Jaynes–Cummings–Hubbard model on the square tube at filling 1/2

Each site of the infinite square tube (four legs, joined by a ring of rungs at every step) holds any number of photons a, and one two-level atom with lowering operator σ, so that n = a†a + σ†σ counts excitations. A site has 2 leg bonds and 2 rung bonds.
H = −Σ_leg K_ij − Σ_rung K_ij + Σ u_i, with K_ij = a_i†a_j + h.c. and u = −8(a†σ + σ†a).
Bound e, the lowest energy per site at mean density ⟨n⟩ = 1/2.

Bounds and percentage ranges are rounded outwards (lower ends down, upper ends up). Gaps and other percentages come from the printed numbers.

Anderson's bound writes H as a sum of overlapping cluster Hamiltonians h, each at least its lowest level. A chemical potential handles the density: replacing u by v = u + 9.1n shifts e by 4.55. Each h conserves N = Σ n, so small N can be diagonalized (levels at or near the minimum are rounded down, to certified floors). For the tail of large N, h is bounded by a sum of one-site floors, since ±K_ij ≤ n_i + n_j, and a tangent to the lower polariton, −8√n, gives u ≥ −9/2 − (32/9)n.
A leg bond has h = −K₁₂ + ¼(v₁ + v₂). On |σ, σ⟩, |a, σ⟩, |a, a⟩, |aσ, 0⟩, |a², 0⟩ (symmetrized) it is [4.55, −2√2, 0, 0, 0; −2√2, 4.55, −2√2, −1, 0; 0, −2√2, 4.55, 0, −2; 0, −1, 0, 4.55, −2√2; 0, 0, −2, −2√2, 4.55]. For N = 0…5 the lowest levels are 0, −0.2866, −0.282, 0.058, 0.555, 1.149. For whole n the floor is (139/360)n − 1.125 ≥ 0.38n − 1.125 on each end, so h ≥ 0.38N − 2.25, which is at least 0.03 from N = 6 on.
A rung bond has the same h as a leg bond.
So e ≥ −4.55 − 0.2866 − 0.2866 ≥ −5.124.

For the star of bonds around a site, let h be 0.52u + 4.84n at the centre, plus the mean of 0.24u + 2.31n − K over its 2 leg neighbours, plus the mean of 0.24u + 2.31n − K over its 2 rung neighbours. For N = 0…5 the lowest levels are 0, −0.176, −0.2462, −0.239, −0.159, 0.001, and none is below 0.238 from there to N = 19. For whole n the floor is (223/225)n − 2.34 ≥ 0.22n − 2.34 on the centre, (137/600)n − 0.54 ≥ 0.22n − 0.54 on each of 2 tips and (137/600)n − 0.54 ≥ 0.22n − 0.54 on each of 2 tips, so h ≥ 0.22N − 4.5, which is at least −0.1 from N = 20 on. The stars add up to H with u replaced by u + 9.46n, so e ≥ −4.73 − 0.2462 ≥ −4.977.

Trial states bound e from above. The best Gutzwiller product of one-site states that was found has probabilities P(0), P(1), … ≈ 0.552, 0.399, 0.046, 0.003, <0.001, … with |⟨a⟩| = 0.55 and |⟨σ⟩| = 0.37. From its unrounded amplitudes, on-site energy −3.67 and hopping −1.229 give e ≤ −4.899. Products of clusters of 2 sites, holding 1/2 of the rung bonds, give −4.902. Matrix-product states of bond dimension 2, 4, 8 and 12 give −4.914, −4.918, −4.920 and −4.920.

In the table, a cluster's bonds first have equal weights within a class, each with its share of its ends. Then each u, n and bond gets its own weight. The chemical potential is optimized for every entry. Sectors up to the listed N are certified one by one, on symmetric states, which hold the lowest level by Perron–Frobenius. Gaps from the reweighted bounds to −4.920 are relative to T = 1.22, the size of the hopping energy in the matrix-product state.
clusters | sites | N ≤ | states in the largest sector | e ≥ (equal) | e ≥ (reweighted) | gap | seconds
bonds | 2, 2 | 18 | 37 | −5.124 | −5.124 | 17% | 0.1
pairs of adjacent bonds of one class | 3, 3 | 10 | 211 | −5.013 | −5.013 | 7.6% | 0.5
4-rings | 4, 4 | 12 | 1186 | −5.012 | −5.006 | 7.0% | 1
stars | 5 | 19 | 48750 | −4.972 | −4.972 | 4.3% | 16

For the stars, leaving the weights of n or of u unoptimized gives −4.972 or −4.972. With all weights free, also making equivalent sites agree on every P(n) up to n = 4 adds nothing visible. At the reweighted optimum (−4.972) the 5-site cluster has N = 2 and 3 with weights 0.50 and 0.50, and P(n) ≈ 0.536, 0.428, 0.035, 0.001, <0.001, … on a site of degree 4, against 0.545, 0.411, 0.042, 0.002, <0.001, … in the matrix-product state. Thus −4.972 ≤ e ≤ −4.920, and the Gutzwiller bound is too high by 1.7% to 6.0% of T.

With the hopping scaled by s, using reweighted 4-rings:
s | e ≥ | Gutzwiller e ≤
1/4 | −4.200 | −4.149
1/2 | −4.439 | −4.352
3/4 | −4.709 | −4.607
5/4 | −5.323 | −5.219
3/2 | −5.658 | −5.559
2 | −6.371 | −6.286
As e is concave in s, the true hopping energy at s = 1 is at least (−6.371 + 4.92)/1 = −1.451 and at most (−4.92 + 4.439)/0.5 = −0.962.